Raising a lower bound with batches of operators: 7 electrons in 6 orbitals of CH₃NH···F···SiH₃ with F 1.51 Å from N and 2.37 Å from Si

The reacting complex CH₃NH···F···SiH₃, with F 1.51 Å from N and 2.37 Å from Si, in a straight line. Bond lengths in Å: Si–H10 1.46. We keep 7 electrons in 6 localized ROHF/6-31G orbitals of the doublet, and freeze the other 36. Filled in the mean field: 1 = s(F), 2 = σ(F–N), 3 = σ(Si–H10). Half filled: 4 = sp(Si). Empty: 5 = σ*(F–N), 6 = σ*(Si–H10).

Let a_p and b_p remove an up and a down electron from orbital p, and E_pq = a_p†a_q + b_p†b_q. Then H = Σ h_pq E_pq + ½ Σ (pq|rs) (E_pq E_rs − δ_qr E_ps) is defined by these rounded integrals, with h_pq = h_qp and (pq|rs) = (qp|rs) = (rs|pq). Any others are set to zero. That can drop small repulsion integrals. With that and the rounding, this H is only a model of the active space. Energies are in millihartree.
h11 = −4292, h22 = −3387, h33 = −2103, h44 = −1930, h55 = −2323, h66 = −1468, h12 = −294, h13 = −20, h14 = 153, h15 = 28, h16 = −14, h23 = 5, h24 = 27, h25 = −628, h26 = 7, h34 = −95, h35 = −24, h36 = −23, h45 = 37, h46 = −65, h56 = −18
(11|11) = 935, (11|22) = 669, (11|33) = 192, (11|44) = 301, (11|55) = 540, (11|66) = 204, (22|22) = 737, (22|33) = 161, (22|44) = 249, (22|55) = 639, (22|66) = 171, (33|33) = 562, (33|44) = 307, (33|55) = 151, (33|66) = 487, (44|44) = 381, (44|55) = 229, (44|66) = 316, (55|55) = 665, (55|66) = 158, (66|66) = 466
(12|12) = 83, (14|14) = 14, (15|15) = 56, (24|24) = 15, (25|25) = 202, (34|34) = 25, (36|36) = 119, (45|45) = 29, (46|46) = 28
(11|12) = −36, (11|14) = −78, (11|15) = −59, (11|16) = 5, (11|25) = 243, (11|34) = 27, (11|35) = 6, (11|36) = 21, (11|45) = −6, (22|12) = 73, (22|14) = −53, (22|15) = 41, (22|23) = 5, (22|24) = 33, (22|25) = 126, (22|34) = 19, (22|36) = 15, (22|45) = −59, (33|12) = −13, (33|14) = 11, (33|15) = −8, (33|24) = −22, (33|25) = 19, (33|26) = −5, (33|34) = −21, (33|36) = −85, (33|45) = 37, (33|46) = 45, (33|56) = 9, (44|12) = −24, (44|14) = 13, (44|15) = −17, (44|24) = −29, (44|25) = 33, (44|34) = 26, (44|35) = 7, (44|36) = 40, (44|45) = 37, (55|12) = 44, (55|14) = −43, (55|15) = 35, (55|23) = 5, (55|24) = 49, (55|34) = 16, (55|36) = 13, (55|45) = −82, (66|12) = −14, (66|14) = 12, (66|15) = −9, (66|24) = −23, (66|25) = 22, (66|34) = −18, (66|36) = −71, (66|45) = 38, (66|46) = 28, (66|56) = 6
(12|15) = 66, (12|25) = 15, (12|45) = −17, (14|24) = −6, (14|25) = −25, (14|45) = 6, (15|25) = −8, (15|45) = −16, (24|25) = −26, (24|36) = −5, (24|45) = −18, (25|45) = 34, (34|35) = 5, (34|36) = 27, (34|46) = 10, (35|36) = 5, (36|45) = 7, (36|46) = −20, (46|56) = 6

E₀ is the lowest energy of this finite-basis H for 7 electrons with total spin 1/2. ⟨H⟩ is linear in the moments γ_pq = ⟨E_pq⟩ and Γ(pq|rs) = ⟨E_pq E_rs⟩ − δ_qr γ_ps, the spin-free one- and two-electron reduced density matrices (RDMs). As H is real, we can take the state to be real, with γ_pq = γ_qp and Γ(pq|rs) = Γ(rs|pq) = Γ(qp|sr). Minimizing ⟨H⟩ over all values of the moments that meet a chosen set of necessary conditions is a semidefinite program, and gives a lower bound (the variational 2-RDM method, or bootstrap).

Our operators are the excitations E_pq, the triplet excitations M_pq = √6 b_p†a_q, the singlet pairs S_pq = b_q a_p + b_p a_q, the triplet pairs T_pq = √6 a_q a_p, the hole pairs S† and T†, and c_p = √2 a_p and c†. The square roots only clear fractions. Averaging a state over all directions of its spin leaves γ and Γ unchanged, so we always do so, for trial states too. Then γ and Γ determine the averages of our operators' products.

The N-representability conditions that we impose are:
- Sum rules, two for the number of electrons and one for the total spin: Σ γ_pp = 7, Σ_r Γ(pq|rr) = 6γ_pq and Σ Γ(pq|qp) = −12.
- Box bounds: 0 ≤ γ_pp ≤ 2, 0 ≤ Γ(pp|qq) ≤ 4, and any other γ is within ±1 and Γ within ±2.
- ⟨A†A⟩ ≥ 0 for each single operator A above.
- The square O†O has ⟨O†O⟩ ≥ 0 for every real combination O of the operators in a chosen basis, so that their moment matrix ⟨A†B⟩ is positive semidefinite. It has a block for each type of operator, and the constant 1 counts as type E. Complete blocks give the P (S, T), Q (S†, T†) and G (E, M) conditions.

This H is small enough to diagonalize, so we do that first. To make a trial state, we take the main kets of the exact lowest state, and optimize and round their amplitudes. This trial state, which we don't normalize, gives an upper bound. In its kets, pq creates the singlet pair a_p†b_q† + a_q†b_p†, pp creates a_p†b_p†, and a lone p creates a_p†.
ψ = 500|11 22 33 4⟩ − 73|11 33 55 4⟩ − 47|11 22 66 4⟩ + 19|11 33 55 2⟩ + 17|11 24 33 5⟩ + 14|11 22 44 6⟩ − 14|11 33 44 2⟩ − 13|12 33 55 4⟩ − 10|11 22 34 6⟩ − 10|11 22 66 3⟩ − 10|11 33 44 5⟩ − 10|22 33 55 4⟩ − 7|11 22 33 5⟩ + 7|11 55 66 4⟩ − 7|22 33 55 1⟩ − 6|14 22 33 5⟩ + 5|22 33 44 1⟩ − 4|25 33 44 1⟩ + 3|11 22 35 4⟩ − 3|11 22 36 4⟩ − 3|11 22 36 5⟩ − 3|11 25 33 4⟩ + 3|16 22 33 4⟩ − 2|11 22 56 4⟩ − 2|11 24 66 5⟩ − 2|11 44 55 6⟩ + 2|15 22 33 4⟩ − 2|33 44 55 1⟩ + |12 55 66 4⟩
Its energy is U ≈ −13725.777, and its correlation energy, counted from its first ket, is 48. The orbitals hold 2.00, 1.95, 1.98, 1.00, 0.05 and 0.02 electrons. By the gap we mean U minus the lower bound, and by a gain or loss a rise or fall of the lower bound. We also solve with complete blocks beforehand, and use that bound and E₀ to judge our progress and decide when to stop.

We start with these operators in the basis:
Complete blocks: E
The bound is then −13801.3.

For a large molecule, one solve for each operator is too slow, so here we add batches of up to 8. A candidate is an operator or small group that would give its block a negative eigenvalue at the minimizer, and its square is that of the lowest eigenvector. In each round we shortlist up to 80 candidates, by cheap estimates that use ψ. Choices are made before rounding, and ties or very near ties are broken arbitrarily. Gains, losses and computed bounds follow from the rounded gaps, so a very small gain or loss shows as zero. Moments, matrix entries, weights and other diagnostics are each rounded from unrounded values, so they can disagree in the last digits, or show as zero when small. Numbers are computed in floating point unless they are called proved. Proved bounds are rounded outwards, and the windows between them come from the printed numbers, as do percentages. By the minimizer we mean the optimal moments, taken near their analytic centre if they aren't unique.

If a square averages to −v at the minimizer, forcing it up to zero should raise the bound by about kv²/2, where k is its stiffness. A new operator often gains more than that, since it allows other squares too. One extra solve gives the stiffness of every square: 1/k = gᵀ(∇²Φ)⁻¹g, where g is the gradient of that average with respect to the independent moments, and Φ = −μ Σ log det is the interior-point solver's barrier, summed over the blocks and scalar inequalities, at the central path's point with μ = gap/200.

Candidates can overlap, if they push the minimizer the same way. With C_ij = g_iᵀ(∇²Φ)⁻¹g_j, the overlap of two is C_ij/√(C_ii C_jj), and a batch's joint estimate is the maximum of w·v − wᵀCw/2 over weights w ≥ 0. We fill batches in several ways: by violation per operator, by estimate per operator, by whatever adds most to the joint estimate per operator, and by estimate within each of the two most promising blocks, if that gives a full batch that is new. To offset the factors √6, we divide the violations in blocks M, T and T† by 3 before comparing them. We then solve again for each batch and keep the best. The gains of single candidates and pairs are shown only for comparison, and the pairs are mostly those with the lowest and highest overlaps.

Round 1. The gap is 75.5.
The off-diagonal moments that lower the minimizer's energy most, relative to ψ, are Γ(25|25) = −0.60 (−0.28 in ψ; coefficient 202 in ⟨H⟩, counting every term with this moment), γ12 = 0.09 (0.01 in ψ; coefficient −588 in ⟨H⟩) and Γ(36|36) = −0.41 (−0.19 in ψ; coefficient 119 in ⟨H⟩).
The candidates in any of the batches:
add | lowest eigenvector of the enlarged matrix | eigenvalue −v | eigenvector's square in ψ | k | kv²/2 | gain
M11, M21 | 0.8 M11 + 0.5 M21 | −0.22 | 0.022 | 230 | 5.6 | 10.2
M12, M22 | 0.8 M12 + 0.6 M22 | −0.27 | 0.002 | 210 | 7.7 | 10.4
M13, M23 | 0.8 M13 + 0.6 M23 | −0.17 | 0.024 | 420 | 6.1 | 7.0
M25, M52 | M25 − 0.3 M52 | −0.56 | 0.15 | 76 | 12 | 16.9
S22, S44, S55 | 0.8 S55 + 0.5 S44 + 0.2 S22 | −0.65 | 0.075 | 32 | 6.8 | 16.1
S22, S55 | S55 + 0.3 S22 | −0.37 | 0.10 | 200 | 14 | 13.5
S22†, S55† | S22† + 0.3 S55† | −0.33 | 0.10 | 160 | 8.7 | 11.8
S33†, S44†, S66† | 0.8 S33† + 0.6 S44† + 0.2 S66† | −0.47 | 0.067 | 34 | 3.8 | 9.8
S33†, S66† | S33† + 0.2 S66† | −0.17 | 0.053 | 440 | 6.4 | 8.0
T15†, T25† | 0.7 T15† + 0.7 T25† | −0.25 | 0.002 | 360 | 11 | 16.5
Some pairs of them:
one | other | overlap | gain from both
M12, M22 | S22, S44, S55 | −0.09 | 26.9
M12, M22 | S22†, S55† | −0.33 | 28.6
M25, M52 | S22, S55 | 0.90 | 17.0
M25, M52 | S22†, S55† | 0.94 | 16.9
The batches:
filled by | candidates | sum of estimates | joint estimate | gain
most violated | S22, S44, S55; S22†, S55†; S33†, S44†, S66† | 19.3 | 16 | 27.6
highest estimates | S22, S55; M25, M52; T15†, T25†; S22†, S55† | 45.7 | 21 | 34.6
best joint estimate | S22, S55; M12, M22; S33†, S66†; S22†, S55† | 36.8 | 30 | 39.0
block M only | M25, M52; M12, M22; M13, M23; M11, M21 | 31.4 | 24 | 34.4
We keep M12, M22, S22, S55, S22†, S33†, S55† and S66†.

The dual solution is a certificate: it writes ⟨H⟩ as the bound plus nonnegative terms, such as weighted squares. A term's slack is its value in ψ, so the slacks add up to the gap and show where the bound, or ψ, falls short. In a tight certificate, an operator's square can therefore have a large weight only if the operator nearly annihilates ψ. A certificate's split into squares isn't unique, so squares that we quote in different places can come from different splits.

Round 2. The gap is 36.5.
Terms with most slack, taking at most one from each block: the square of E55 − 0.88 E25 + 0.83 E15 − 2.74 + … with weight 121 has 8.
Off the diagonal, the energy is lowered most by γ25 = −0.019 (−0.037 in ψ; coefficient −1256 in ⟨H⟩), Γ(25|25) = −0.36 (−0.28 in ψ; coefficient 202 in ⟨H⟩), γ12 = 0.030 (0.010 in ψ; coefficient −588 in ⟨H⟩) and Γ(36|36) = −0.27 (−0.19 in ψ; coefficient 119 in ⟨H⟩).
The candidates in any of the batches:
add | eigenvector | −v | in ψ | k | kv²/2 | gain
M25 | 0.9 M22 − 0.4 M25 + 0.2 M12 | −0.033 | 0.022 | 930 | 0.5 | 1.5
M36, M63 | M36 − 0.1 M63 + 0.04 M22 + … | −0.070 | 0.016 | 690 | 1.7 | 2.1
S11 | S55 + 0.2 S22 + 0.1 S11 | −0.040 | 0.043 | 1400 | 1.1 | 1.3
S12 | S55 + 0.2 S22 − 0.017 S12 | −0.00056 | 0.017 | 4200 | <0.1 | 0.0
S14 | S55 + 0.2 S22 − 0.08 S14 | −0.0062 | 0.021 | 2300 | <0.1 | 0.2
S15 | 0.9 S55 + 0.3 S15 + 0.2 S22 | −0.0079 | 0.020 | 1600 | <0.1 | 0.2
S24 | S55 + 0.2 S22 + 0.1 S24 | −0.018 | 0.018 | 1200 | 0.2 | 0.4
S25 | 0.8 S55 − 0.6 S25 + 0.1 S22 | −0.049 | 0.010 | 1400 | 1.7 | 2.3
S44 | 0.7 S55 + 0.7 S44 + 0.1 S22 | −0.35 | 0.012 | 34 | 2.1 | 2.6
S45 | 0.9 S55 − 0.5 S45 + 0.2 S22 | −0.029 | 0.024 | 280 | 0.1 | 0.4
S11† | 0.8 S11† + 0.6 S22† + 0.2 S55† + … | −0.10 | 0.030 | 530 | 2.7 | 4.3
S12† | 0.7 S22† + 0.7 S12† + 0.1 S55† + … | −0.029 | 0.0081 | 2200 | 0.9 | 1.6
S25† | 0.8 S22† + 0.6 S25† + 0.1 S55† + … | −0.039 | 0.0030 | 1600 | 1.2 | 1.9
S34† | 0.7 S34† − 0.7 S33† − 0.1 S66† − 0.07 S22† + … | −0.045 | 0.015 | 290 | 0.3 | 0.5
S36† | 0.9 S33† − 0.4 S36† + 0.1 S66† + … | −0.011 | 0.010 | 2000 | 0.1 | 0.4
S44† | 0.7 S44† + 0.6 S33† + 0.3 S22† + 0.1 S55† + … | −0.36 | 0.044 | 37 | 2.4 | 3.0
S45† | 0.8 S22† − 0.5 S33† + 0.2 S55† − 0.1 S45† + … | −0.023 | 0.024 | 750 | 0.2 | 0.8
S46† | S33† + 0.2 S46† + 0.1 S66† + … | −0.037 | 0.026 | 660 | 0.5 | 1.4
Some pairs of them:
one | other | overlap | gain from both
S12 | S14 | 0.71 | 0.2
S14 | S15 | 0.43 | 0.3
S25 | S25† | 0.73 | 2.5
S34† | S36† | −0.33 | 1.0
The batches:
filled by | candidates | sum of estimates | joint estimate | gain
most violated | S44†; S44; S11†; S25; S34†; S11; S25†; S46† | 12.0 | 9.1 | 16.9
highest estimates | S11†; S44†; S44; S25; S25†; S11; S12†; M25 | 12.6 | 8.6 | 15.2
best joint estimate | S11†; S44†; S44; S12†; M36, M63; S25; S45† | 11.7 | 12 | 17.0
block S† only | S11†; S44†; S25†; S12†; S46†; S34†; S45†; S36† | 8.3 | 10 | 19.2
block S only | S44; S25; S11; S24; S45; S15; S14; S12 | 5.2 | 4.8 | 9.7
We keep S11†, S12†, S25†, S34†, S36†, S44†, S45† and S46†.

Round 3. The gap is 17.34.
Slack in each block or other part of the certificate, leaving out any that rounds to zero: single operators 1.8, E 12.2, M 0.4, S 0.5, S† 2.4.
Terms with most slack: the square of E55 − 0.91 E25 + 0.75 E22 − 1.93 + … with weight 109 has 4.2; the square of S33† + 0.78 S44† + 0.61 S25† + 0.48 S22† + … with weight 30 has 1.2.
The candidates in any of the batches:
add | eigenvector | −v | in ψ | k | kv²/2 | gain
M14 | 0.7 M14 + 0.7 M22 − 0.1 M12 | −0.043 | 0.014 | 250 | 0.23 | 0.34
M24 | 0.7 M22 + 0.7 M12 + 0.2 M24 | −0.0036 | 0.0023 | 2200 | 0.01 | 0.05
M25, M52 | 0.9 M25 − 0.4 M22 − 0.1 M52 − 0.1 M12 | −0.029 | 0.012 | 1200 | 0.50 | 1.18
M33, M55, M66 | 0.5 M55 − 0.5 M33 + 0.5 M22 − 0.4 M66 + … | −0.076 | 0.010 | 520 | 1.5 | 2.67
M42 | 0.8 M22 + 0.6 M12 + 0.04 M42 | −0.0056 | 0.0068 | 5200 | 0.08 | 0.25
M45 | 0.8 M22 + 0.5 M12 − 0.4 M45 | −0.010 | 0.013 | 1700 | 0.09 | 0.44
S11 | S55 + 0.2 S22 + 0.03 S11 | −0.0047 | 0.014 | 9800 | 0.11 | 0.18
S12 | S55 + 0.2 S22 − 0.08 S12 | −0.012 | 0.010 | 6600 | 0.48 | 0.44
S14 | S55 + 0.2 S22 − 0.09 S14 | −0.0077 | 0.017 | 3400 | 0.10 | 0.21
S15 | S55 + 0.2 S22 + 0.1 S15 | −0.00081 | 0.014 | 9500 | <0.01 | 0.02
S24 | S55 + 0.2 S22 + 0.2 S24 | −0.024 | 0.014 | 1300 | 0.37 | 0.64
S25 | 0.8 S55 − 0.5 S25 + 0.1 S22 | −0.013 | 0.0094 | 2600 | 0.22 | 0.45
S44 | 0.8 S55 + 0.6 S44 + 0.1 S22 | −0.18 | 0.007 | 46 | 0.75 | 1.00
S45 | 0.9 S55 − 0.5 S45 + 0.1 S22 | −0.025 | 0.018 | 270 | 0.08 | 0.20
S13† | 0.7 S13† − 0.5 S33† + 0.3 S44† − 0.2 S34† + … | −0.029 | 0.0062 | 110 | 0.05 | 0.12
S14† | 0.7 S14† − 0.5 S22† − 0.4 S25† + 0.2 S12† + … | −0.039 | 0.0024 | 890 | 0.68 | 1.07
S23† | 0.7 S23† − 0.6 S12† − 0.2 S44† + 0.2 S11† + … | −0.023 | 0.0032 | 160 | 0.04 | 0.12
S24† | 0.8 S24† − 0.5 S12† + 0.3 S11† + 0.2 S22† + … | −0.060 | 0.014 | 320 | 0.58 | 1.14
Some pairs of them:
one | other | overlap | gain from both
M24 | M42 | 0.62 | 0.25
M24 | S24† | −0.67 | 1.74
S11 | S15 | 0.71 | 0.19
S11 | S14† | 0.02 | 1.26
The batches:
filled by | candidates | sum of estimates | joint estimate | gain
most violated | S44; S24†; S14†; S13†; S45; S24; S23†; M14 | 2.78 | 2.2 | 4.39
highest estimates | S44; S14†; S24†; M33, M55, M66; S12; S24 | 4.36 | 3.9 | 6.48
best joint estimate | S44; S14†; M33, M55, M66; S12; M24; S24† | 4.00 | 4.3 | 6.35
block S only | S44; S12; S24; S25; S11; S14; S45; S15 | 2.11 | 1.8 | 4.14
block M only | M33, M55, M66; M25, M52; M14; M45; M42 | 2.40 | 1.7 | 4.23
We keep M33, M55, M66, S12, S24, S44, S14† and S24†.

Round 4. The gap is 10.86.
Slack by part: single operators 0.8, E 7.4, M 0.7, S 0.2, S† 1.8.
Off the diagonal, the energy is lowered most by Γ(25|25) = −0.303 (−0.283 in ψ; coefficient 202 in ⟨H⟩), Γ(36|36) = −0.213 (−0.185 in ψ; coefficient 119 in ⟨H⟩), Γ(33|45) = −0.08 (−0.03 in ψ; coefficient 74 in ⟨H⟩) and Γ(46|46) = −0.11 (0.00 in ψ; coefficient 28 in ⟨H⟩).
The candidates in any of the batches:
add | eigenvector | −v | in ψ | k | kv²/2 | gain
M11 | 0.6 M11 + 0.5 M55 − 0.4 M12 + 0.4 M22 + … | −0.0062 | 0.0072 | 1700 | 0.03 | 0.12
M13 | 0.6 M33 + 0.6 M13 + 0.3 M22 + 0.2 M12 + … | −0.022 | 0.0066 | 110 | 0.03 | 0.09
M14 | 0.7 M14 − 0.5 M22 − 0.5 M55 + 0.2 M66 + … | −0.018 | 0.0064 | 880 | 0.14 | 0.34
M24 | 0.7 M22 + 0.4 M55 + 0.4 M24 − 0.3 M66 + … | −0.011 | 0.011 | 1500 | 0.09 | 0.31
M26 | 0.6 M26 − 0.6 M66 + 0.3 M55 + 0.3 M22 + … | −0.022 | 0.0044 | 120 | 0.03 | 0.04
M36, M46, M63, M64 | 0.7 M36 − 0.7 M46 + 0.1 M64 + 0.1 M55 + … | −0.046 | 0.041 | 320 | 0.34 | 0.78
M36, M63, M64 | M36 − 0.1 M63 + 0.1 M22 + 0.05 M64 + … | −0.019 | 0.0076 | 1100 | 0.20 | 0.33
M45 | 0.7 M12 + 0.4 M22 + 0.3 M33 − 0.2 M45 + … | −0.0043 | 0.0047 | 5100 | 0.05 | 0.24
S11 | S55 + 0.2 S22 + 0.1 S24 + 0.03 S11 + … | −0.0046 | 0.0031 | 19000 | 0.20 | 0.24
S14 | S55 + 0.2 S22 + 0.1 S24 − 0.04 S14 + … | −0.0019 | 0.0032 | 15000 | 0.03 | 0.07
S25 | 0.9 S55 − 0.4 S25 + 0.1 S22 + 0.07 S24 + … | −0.0032 | 0.0031 | 5400 | 0.03 | 0.09
S34 | S55 + 0.2 S22 + 0.1 S24 − 0.05 S34 + … | −0.0027 | 0.0064 | 3500 | 0.01 | 0.04
S35 | 0.9 S55 + 0.3 S35 + 0.1 S22 + 0.09 S24 + … | −0.0058 | 0.0081 | 120 | <0.01 | 0.01
S45 | 0.7 S45 − 0.7 S55 + 0.2 S44 − 0.1 S24 + … | −0.026 | 0.013 | 650 | 0.22 | 0.38
S46 | 0.9 S55 − 0.4 S46 + 0.2 S44 + 0.1 S22 + … | −0.0031 | 0.0037 | 980 | <0.01 | 0.02
S66 | 0.7 S44 + 0.7 S66 + … | −0.20 | 0.021 | 51 | 1.0 | 1.04
S13† | 0.7 S13† + 0.6 S44† − 0.2 S33† − 0.2 S22† + … | −0.024 | 0.0081 | 60 | 0.02 | 0.09
S15† | 0.7 S15† + 0.5 S24† − 0.4 S44† + 0.3 S25† + … | −0.0093 | 0.0032 | 3000 | 0.13 | 0.55
S23† | 0.7 S23† − 0.4 S36† + 0.3 S24† − 0.3 S12† + … | −0.020 | 0.0029 | 270 | 0.05 | 0.12
S35† | 0.5 S35† + 0.5 S34† + 0.4 S22† − 0.3 S44† + … | −0.011 | 0.014 | 600 | 0.04 | 0.11
Some pairs of them:
one | other | overlap | gain from both
M26 | M36, M63, M64 | −0.27 | 0.44
M36, M46, M63, M64 | S66 | 0.66 | 1.49
S11 | S45 | −0.02 | 0.63
S35 | S35† | 0.49 | 0.12
The batches:
filled by | candidates | sum of estimates | joint estimate | gain
most violated | S66; S45; S13†; S23†; S35†; S15†; M13; M26 | 1.52 | 1.3 | 2.15
highest estimates | S66; S45; S11; M14; S15†; M24; S23†; M45 | 1.88 | 1.8 | 2.90
best joint estimate | S66; M14; S11; S15†; S45; M36, M63, M64 | 1.89 | 2.0 | 2.68
block S only | S66; S45; S11; S25; S14; S34; S46; S35 | 1.49 | 1.3 | 2.15
block M only | M14; M24; M36, M46, M63, M64; M45; M11 | 0.65 | 0.62 | 2.05
We keep M14, M24, M45, S11, S45, S66, S15† and S23†. Since M45 takes an electron from the nearly empty σ*(F–N), it nearly annihilates ψ, and its square averages to only 0.083 there. The new certificate has M45 in the square of M22 + 0.95 M12 + 0.51 M55 + 0.2 M33 − 0.17 M45 + …, with weight 44, and its cross terms with M45 supply 6.0 of the coefficient 10 of Γ(34|53) in ⟨H⟩.

Round 5. The gap is 7.96.
Slack by part: single operators 0.7, E 4.8, M 0.7, S 0.4, S† 1.4.
The candidates in any of the batches:
add | eigenvector | −v | in ψ | k | kv²/2 | gain
M11 | 0.6 M11 + 0.5 M55 + 0.5 M22 − 0.4 M12 + … | −0.0065 | 0.0047 | 5700 | 0.12 | 0.30
M15 | 0.7 M33 + 0.7 M15 + 0.2 M22 + 0.1 M66 + … | −0.025 | 0.0055 | 120 | 0.04 | 0.14
M16 | 0.7 M16 + 0.6 M22 + 0.3 M55 − 0.2 M12 + … | −0.022 | 0.0056 | 150 | 0.04 | 0.04
M21 | 0.6 M12 − 0.5 M22 − 0.4 M55 + 0.2 M21 + … | −0.0078 | 0.0062 | 2500 | 0.08 | 0.25
M26 | 0.7 M22 + 0.6 M26 − 0.4 M66 + 0.1 M24 + … | −0.032 | 0.0077 | 36 | 0.02 | 0.05
M36, M44, M63 | M36 − 0.1 M14 − 0.1 M22 − 0.1 M63 + … | −0.020 | 0.0087 | 730 | 0.15 | 0.40
M53 | 0.7 M33 − 0.5 M55 + 0.3 M14 + 0.04 M53 + … | −0.0071 | 0.010 | 2100 | 0.05 | 0.14
M62 | 0.7 M12 + 0.6 M22 + 0.1 M55 + 0.023 M62 + … | −0.0029 | 0.0031 | 14000 | 0.06 | 0.11
M64 | 0.9 M14 − 0.2 M55 + 0.2 M24 + 0.019 M64 + … | −0.0010 | 0.0022 | 30000 | 0.02 | 0.05
S14 | 0.8 S55 − 0.4 S45 − 0.4 S44 − 0.05 S14 + … | −0.0026 | 0.0065 | 12000 | 0.04 | 0.09
S15 | 0.9 S55 − 0.2 S45 + 0.2 S44 − 0.1 S15 + … | −0.00058 | 0.0044 | 43000 | 0.01 | 0.03
S25 | 0.6 S25 + 0.5 S44 − 0.4 S55 + 0.4 S66 + … | −0.0064 | 0.0093 | 540 | 0.01 | 0.12
S26 | 0.7 S26 + 0.5 S66 + 0.3 S44 − 0.3 S55 + … | −0.014 | 0.022 | 440 | 0.04 | 0.04
S33 | 0.9 S66 + 0.5 S44 + 0.09 S33 + 0.05 S45 + … | −0.024 | 0.0037 | 1700 | 0.49 | 0.39
S35 | 0.8 S55 + 0.3 S44 + 0.3 S35 − 0.2 S45 + … | −0.0032 | 0.010 | 1100 | 0.01 | 0.01
S36 | 0.8 S55 + 0.5 S36 + 0.2 S44 + 0.1 S22 + … | −0.0046 | 0.0025 | 480 | 0.01 | 0.01
S46 | 0.6 S55 − 0.5 S46 + 0.5 S44 + 0.3 S66 + … | −0.0043 | 0.0069 | 1400 | 0.01 | 0.04
S56 | 0.7 S55 − 0.6 S56 + 0.3 S66 + 0.1 S44 + … | −0.012 | 0.0053 | 61 | <0.01 | 0.00
S13† | 0.7 S13† + 0.7 S44† − 0.1 S33† − 0.1 S45† + … | −0.034 | 0.0093 | 57 | 0.03 | 0.08
S26† | 0.7 S22† − 0.5 S26† + 0.3 S12† − 0.2 S25† + … | −0.019 | 0.014 | 96 | 0.02 | 0.06
S35† | 0.7 S35† − 0.6 S33† + 0.3 S36† − 0.2 S25† + … | −0.018 | 0.011 | 86 | 0.01 | 0.08
S56† | 0.7 S33† + 0.4 S36† + 0.3 S15† + 0.05 S56† + … | −0.0051 | 0.0053 | 3900 | 0.05 | 0.16
T12†, T15† | 0.7 T12† + 0.7 T15† | −0.0029 | 0.00080 | 23000 | 0.10 | 0.22
Some pairs of them:
one | other | overlap | gain from both
M11 | M21 | 0.78 | 0.39
M16 | M26 | −0.29 | 0.12
M26 | S26† | 0.94 | 0.09
S13† | S56† | 0.03 | 0.25
The batches:
filled by | candidates | sum of estimates | joint estimate | gain
most violated | S13†; S33; S26†; S35†; S26; S56; M26; M15 | 0.65 | 0.57 | 0.78
highest estimates | S33; M11; M21; M62; M53; S56†; T12†, T15† | 0.95 | 0.84 | 1.26
best joint estimate | S33; M11; S56†; M16; T12†, T15†; M64; M15 | 0.86 | 0.88 | 1.18
block S only | S33; S26; S14; S46; S25; S15; S35; S36 | 0.62 | 0.53 | 0.72
block M only | M11; M21; M62; M53; M36, M44, M63; M15 | 0.50 | 0.40 | 1.40
We keep M11, M15, M21, M36, M44, M53, M62 and M63. To see why M36 and M63 go together, note that M36|11 22 66 4⟩ = −M63|11 22 33 4⟩. These kets have amplitudes −47 and 500 in ψ, so they cancel in M36 − 0.094 M63. Its square averages to 0.0049 in ψ, against 0.057 for M36 alone. The new certificate has M63 in the square of M36 + 0.17 M66 + 0.12 M12 − 0.1 M63 + …, with weight 38, and its cross terms with M63 supply 23 of the coefficient 119 of Γ(36|36) in ⟨H⟩.

Round 6. The gap is 6.56.
Off the diagonal, the energy is lowered most by Γ(33|45) = −0.10 (−0.03 in ψ; coefficient 74 in ⟨H⟩), Γ(24|45) = 0.17 (0.08 in ψ; coefficient −36 in ⟨H⟩), Γ(25|25) = −0.299 (−0.283 in ψ; coefficient 202 in ⟨H⟩) and γ25 = −0.0345 (−0.0366 in ψ; coefficient −1256 in ⟨H⟩).
The candidates in any of the batches:
add | eigenvector | −v | in ψ | k | kv²/2 | gain
M13 | 0.6 M13 − 0.5 M15 + 0.4 M33 + 0.3 M12 + … | −0.012 | 0.0052 | 470 | 0.03 | 0.07
M25 | 0.5 M36 + 0.5 M33 − 0.4 M55 − 0.3 M25 + … | −0.012 | 0.0088 | 450 | 0.03 | 0.12
M32 | 0.6 M36 − 0.5 M22 + 0.5 M32 − 0.2 M55 + … | −0.012 | 0.019 | 500 | 0.04 | 0.09
M34 | 0.5 M33 − 0.5 M36 + 0.4 M15 − 0.4 M34 + … | −0.0059 | 0.0079 | 1900 | 0.03 | 0.15
M35 | 0.7 M33 − 0.5 M35 + 0.4 M36 − 0.2 M15 + … | −0.024 | 0.0057 | 59 | 0.02 | 0.04
M43 | 0.9 M36 + 0.3 M33 + 0.2 M14 − 0.04 M43 + … | −0.0058 | 0.0051 | 9700 | 0.16 | 0.28
M54 | 0.7 M55 + 0.4 M22 − 0.4 M14 + 0.04 M54 + … | −0.0037 | 0.010 | 6400 | 0.04 | 0.21
M56 | 0.7 M56 + 0.6 M66 + 0.4 M36 + 0.1 M45 + … | −0.041 | 0.028 | 78 | 0.07 | 0.09
M64 | M36 + 0.2 M14 − 0.1 M63 + 0.05 M64 + … | −0.0088 | 0.0085 | 5800 | 0.22 | 0.30
S14 | 0.8 S55 − 0.5 S45 − 0.3 S44 − 0.05 S14 + … | −0.0028 | 0.0055 | 15000 | 0.06 | 0.10
S16 | 0.8 S44 + 0.5 S55 + 0.2 S66 − 0.2 S16 + … | −0.0015 | 0.010 | 5200 | 0.01 | 0.02
S25, S33 | 0.7 S66 + 0.6 S25 + 0.3 S44 + 0.1 S45 + … | −0.026 | 0.0042 | 100 | 0.03 | 0.13
S25, S56 | 0.7 S25 − 0.5 S56 + 0.5 S66 + 0.2 S45 + … | −0.023 | 0.0089 | 98 | 0.03 | 0.04
S26 | 0.7 S26 + 0.5 S44 + 0.4 S55 + 0.3 S66 + … | −0.0071 | 0.017 | 700 | 0.02 | 0.02
S33 | 0.7 S66 + 0.6 S44 + 0.2 S45 + 0.08 S33 + … | −0.011 | 0.0040 | 2400 | 0.15 | 0.10
S34 | 0.8 S55 + 0.5 S44 − 0.2 S45 − 0.03 S34 + … | −0.00054 | 0.0068 | 11000 | <0.01 | 0.01
S46 | 0.7 S55 − 0.6 S46 − 0.2 S45 + 0.2 S44 + … | −0.0064 | 0.0053 | 460 | 0.01 | 0.02
S13† | 0.7 S13† + 0.6 S44† − 0.3 S25† + 0.1 S15† + … | −0.024 | 0.0047 | 53 | 0.02 | 0.07
S26† | 0.7 S22† + 0.5 S26† + 0.3 S24† − 0.1 S11† + … | −0.015 | 0.015 | 100 | 0.01 | 0.03
S35† | 0.7 S35† + 0.6 S33† + 0.2 S36† + 0.2 S34† + … | −0.025 | 0.010 | 100 | 0.03 | 0.08
S56† | 0.7 S33† + 0.4 S15† + 0.3 S24† + 0.03 S56† + … | −0.0019 | 0.0072 | 9600 | 0.02 | 0.07
Some pairs of them:
one | other | overlap | gain from both
M35 | M56 | 0.56 | 0.10
M35 | S35† | 0.96 | 0.08
M43 | S14 | 0.00 | 0.38
S33 | S56† | −0.10 | 0.18
The batches:
filled by | candidates | sum of estimates | joint estimate | gain
most violated | S35†; S13†; S26†; M56; S25, S33; M35; S26 | 0.20 | 0.14 | 0.43
highest estimates | M64; M43; S33; M56; S14; M54; M32; M13 | 0.77 | 0.67 | 1.31
best joint estimate | M64; S33; M43; M56; S14; S56†; M13; M32 | 0.75 | 0.68 | 1.16
block M only | M64; M43; M56; M54; M32; M13; M34; M25 | 0.62 | 0.49 | 1.28
block S only | S33; S14; S26; S25, S56; S46; S16; S34 | 0.28 | 0.24 | 0.57
We keep M13, M32, M43, M54, M56, M64, S14 and S33. The new certificate has M43 in the square of M36 + 0.39 M66 + 0.34 M33 − 0.04 M43 + …, with weight 95, and its cross terms with M43 supply 23 of the coefficient 54 of Γ(34|36) in ⟨H⟩.

Round 7. The gap is 5.25.
The candidates in any of the batches:
add | eigenvector | −v | in ψ | k | kv²/2 | gain
M16 | 0.7 M16 − 0.5 M22 − 0.4 M15 + 0.2 M12 + … | −0.011 | 0.0037 | 80 | <0.01 | 0.01
M23 | 0.7 M13 − 0.4 M33 + 0.3 M15 + 0.2 M23 + … | −0.0026 | 0.0038 | 2600 | 0.01 | 0.02
M25, M52 | 0.8 M25 − 0.5 M36 − 0.1 M52 − 0.1 M15 + … | −0.048 | 0.021 | 40 | 0.05 | 1.07
M26 | 0.8 M22 − 0.5 M26 + 0.3 M24 + 0.1 M15 + … | −0.016 | 0.0071 | 35 | <0.01 | 0.03
M34 | 0.5 M22 + 0.4 M55 − 0.4 M36 − 0.3 M34 + … | −0.0050 | 0.011 | 650 | 0.01 | 0.05
M35 | 0.7 M36 + 0.6 M33 + 0.2 M35 + 0.1 M55 + … | −0.0016 | 0.0035 | 4600 | 0.01 | 0.03
M46 | 0.7 M22 − 0.4 M66 − 0.4 M46 + 0.3 M36 + … | −0.0085 | 0.0090 | 280 | 0.01 | 0.05
M51 | 0.9 M15 − 0.3 M13 + 0.2 M22 − 0.021 M51 + … | −0.0021 | 0.0057 | 6200 | 0.01 | 0.09
S25 | 0.7 S66 + 0.7 S25 + 0.3 S45 + 0.1 S44 + … | −0.010 | 0.0028 | 80 | <0.01 | 0.04
S34 | 0.8 S66 + 0.4 S55 + 0.4 S45 − 0.06 S34 + … | −0.0029 | 0.0050 | 2500 | 0.01 | 0.01
S56 | 0.7 S44 + 0.6 S56 − 0.2 S45 + 0.1 S66 + … | −0.026 | 0.014 | 40 | 0.01 | 0.02
S13† | 0.7 S13† − 0.5 S25† + 0.4 S44† − 0.3 S22† + … | −0.0065 | 0.0013 | 210 | <0.01 | 0.01
S16† | 0.7 S16† − 0.4 S22† − 0.3 S12† + 0.3 S11† + … | −0.0049 | 0.0043 | 1400 | 0.02 | 0.03
S26† | 0.7 S22† + 0.5 S26† + 0.3 S24† − 0.2 S11† + … | −0.016 | 0.014 | 100 | 0.01 | 0.04
S35† | 0.6 S35† − 0.6 S33† − 0.3 S44† + 0.3 S14† + … | −0.0049 | 0.010 | 1000 | 0.01 | 0.02
S56† | 0.6 S33† + 0.4 S44† + 0.4 S15† + 0.04 S56† + … | −0.0024 | 0.0091 | 5000 | 0.01 | 0.07
T12†, T15† | 0.7 T12† + 0.7 T15† | −0.00078 | 0.00077 | 59000 | 0.02 | 0.04
Some pairs of them:
one | other | overlap | gain from both
M16 | M26 | −0.36 | 0.05
M26 | S26† | 0.95 | 0.05
S34 | S16† | 0.00 | 0.04
S16† | S26† | 0.67 | 0.06
The batches:
filled by | candidates | sum of estimates | joint estimate | gain
most violated | S56; S26†; S25; M25, M52; S13†; M26; S35† | 0.08 | 0.08 | 1.21
highest estimates | M25, M52; S16†; S56†; M51; S56; S26†; S35† | 0.12 | 0.09 | 2.02
best joint estimate | M25, M52; S16†; M51; S34; S35†; T12†, T15† | 0.12 | 0.11 | 2.01
block M only | M25, M52; M51; M46; M23; M34; M35; M16 | 0.10 | 0.08 | 2.13
We keep M16, M23, M25, M34, M35, M46, M51 and M52.

Round 8. The gap is 3.12.
Slack by part: single operators 0.08, E 1.47, M 1.14, S 0.16, S† 0.27.
The candidates in any of the batches:
add | eigenvector | −v | in ψ | k | kv²/2 | gain
M26 | 0.7 M22 − 0.6 M26 + 0.2 M24 − 0.2 M55 + … | −0.033 | 0.0058 | 43 | 0.02 | 0.05
M42 | 0.6 M15 + 0.4 M25 − 0.4 M36 + 0.03 M42 + … | −0.0020 | 0.0029 | 9700 | 0.02 | 0.12
M61 | 0.7 M66 − 0.6 M11 + 0.3 M14 − 0.012 M61 + … | −0.00088 | 0.0029 | 24000 | 0.01 | 0.04
S25 | 0.5 S25 + 0.5 S66 + 0.5 S45 − 0.3 S55 + … | −0.0041 | 0.0036 | 240 | <0.01 | 0.04
S34 | 0.7 S66 + 0.5 S55 + 0.5 S44 − 0.07 S34 + … | −0.0031 | 0.0038 | 3300 | 0.02 | 0.03
S34, S46 | 0.7 S46 − 0.5 S55 − 0.4 S66 − 0.2 S44 + … | −0.0090 | 0.0064 | 220 | 0.01 | 0.08
S36 | 0.7 S36 − 0.6 S55 + 0.4 S45 + 0.1 S66 + … | −0.0039 | 0.0034 | 270 | <0.01 | 0.01
S56 | 0.8 S44 + 0.5 S56 + 0.3 S66 + 0.2 S45 + … | −0.0067 | 0.0034 | 47 | <0.01 | 0.01
S16† | 0.7 S22† − 0.7 S16† + 0.2 S25† − 0.2 S11† + … | −0.0041 | 0.0018 | 1300 | 0.01 | 0.02
S26† | 0.8 S22† + 0.5 S26† − 0.1 S11† + 0.1 S55† + … | −0.017 | 0.013 | 120 | 0.02 | 0.04
S35† | 0.5 S36† + 0.5 S44† + 0.4 S34† + 0.4 S35† + … | −0.0015 | 0.0043 | 2100 | <0.01 | 0.02
S56† | 0.5 S33† + 0.5 S36† + 0.4 S15† + 0.023 S56† + … | −0.0010 | 0.0017 | 39000 | 0.02 | 0.05
T12†, T45† | T12† − 0.02 T45† | −0.0012 | 0.00049 | 130000 | 0.09 | 0.08
Some pairs of them:
one | other | overlap | gain from both
M26 | S16† | 0.56 | 0.06
M26 | S26† | 0.97 | 0.06
M42 | M61 | 0.05 | 0.16
S56 | S35† | −0.24 | 0.03
The batches:
filled by | candidates | sum of estimates | joint estimate | gain
most violated | S26†; M26; S56; S34, S46; S16†; S25; S36 | 0.06 | 0.04 | 0.24
highest estimates | T12†, T45†; M26; M42; S56†; S26†; S34; S16† | 0.20 | 0.16 | 0.29
best joint estimate | T12†, T45†; S56†; M26; S34; M42; M61; S35† | 0.18 | 0.17 | 0.32
We keep M26, M42, M61, S34, S35†, S56†, T12† and T45†.

With 64 operators added, the bound is −13728.576 and the gap is 2.799. We stop here, because little is left to gain in this way.

Gains from completing one block: M → 0.030; S → 0.180; S† → 0.022; T → 0.013; T† → 0.238.
Completing every block, which gives all of P, Q and G, would leave a gap of 2.321. Adding the T1 and T2 conditions as well, ⟨O†O + OO†⟩ ≥ 0 for every cubic O, would leave 0.350.

The sum-of-squares certificate for the conditions that we chose, rounded to rational numbers and verified in exact arithmetic, proves E₀ ≥ −13728.577. These are some of its main squares:
weight | operator | slack
460 | E66 + 0.99 E33 + 0.49 E44 − 2.43 + … | 0.15
200 | S12† + 0.56 S22† − 0.32 S25† + 0.19 S15† + … | 0.03
172 | E36 + 0.18 E44 − 0.11 E46 + 0.1 E63 + … | 0.19
141 | E25 − 0.6 E12 − 0.52 E22 + 1.28 + … | 0.17
127 | M25 − 0.4 M22 + 0.29 M11 − 0.23 M12 + … | 0.20
115 | M36 + 0.18 M33 + 0.16 M66 + 0.11 M34 + … | 0.35
The sum E33 + E66 counts the electrons in σ(Si–H10) and σ*(Si–H10) together, and that number fluctuates much less than its parts: its variance is 0.0013 in ψ, against 0.038 for E66 alone.
Since S12† puts an electron into the nearly full s(F), it nearly annihilates ψ, and its square averages to only 0.0027 there.
Note that E36|11 22 66 4⟩ = E63|11 22 33 4⟩. These kets have amplitudes −47 and 500 in ψ, so they cancel in E36 + 0.094 E63. Its square averages to 0.0015 in ψ, against 0.019 for E36 alone.

With the trial state, we have proved −13728.577 ≤ E₀ ≤ −13725.777, a window of 2.800, or 5.8% of ψ's correlation energy. Our earlier diagonalization gave E₀ ≈ −13726.060, so the lower bound is off by 2.517 and the upper by 0.283.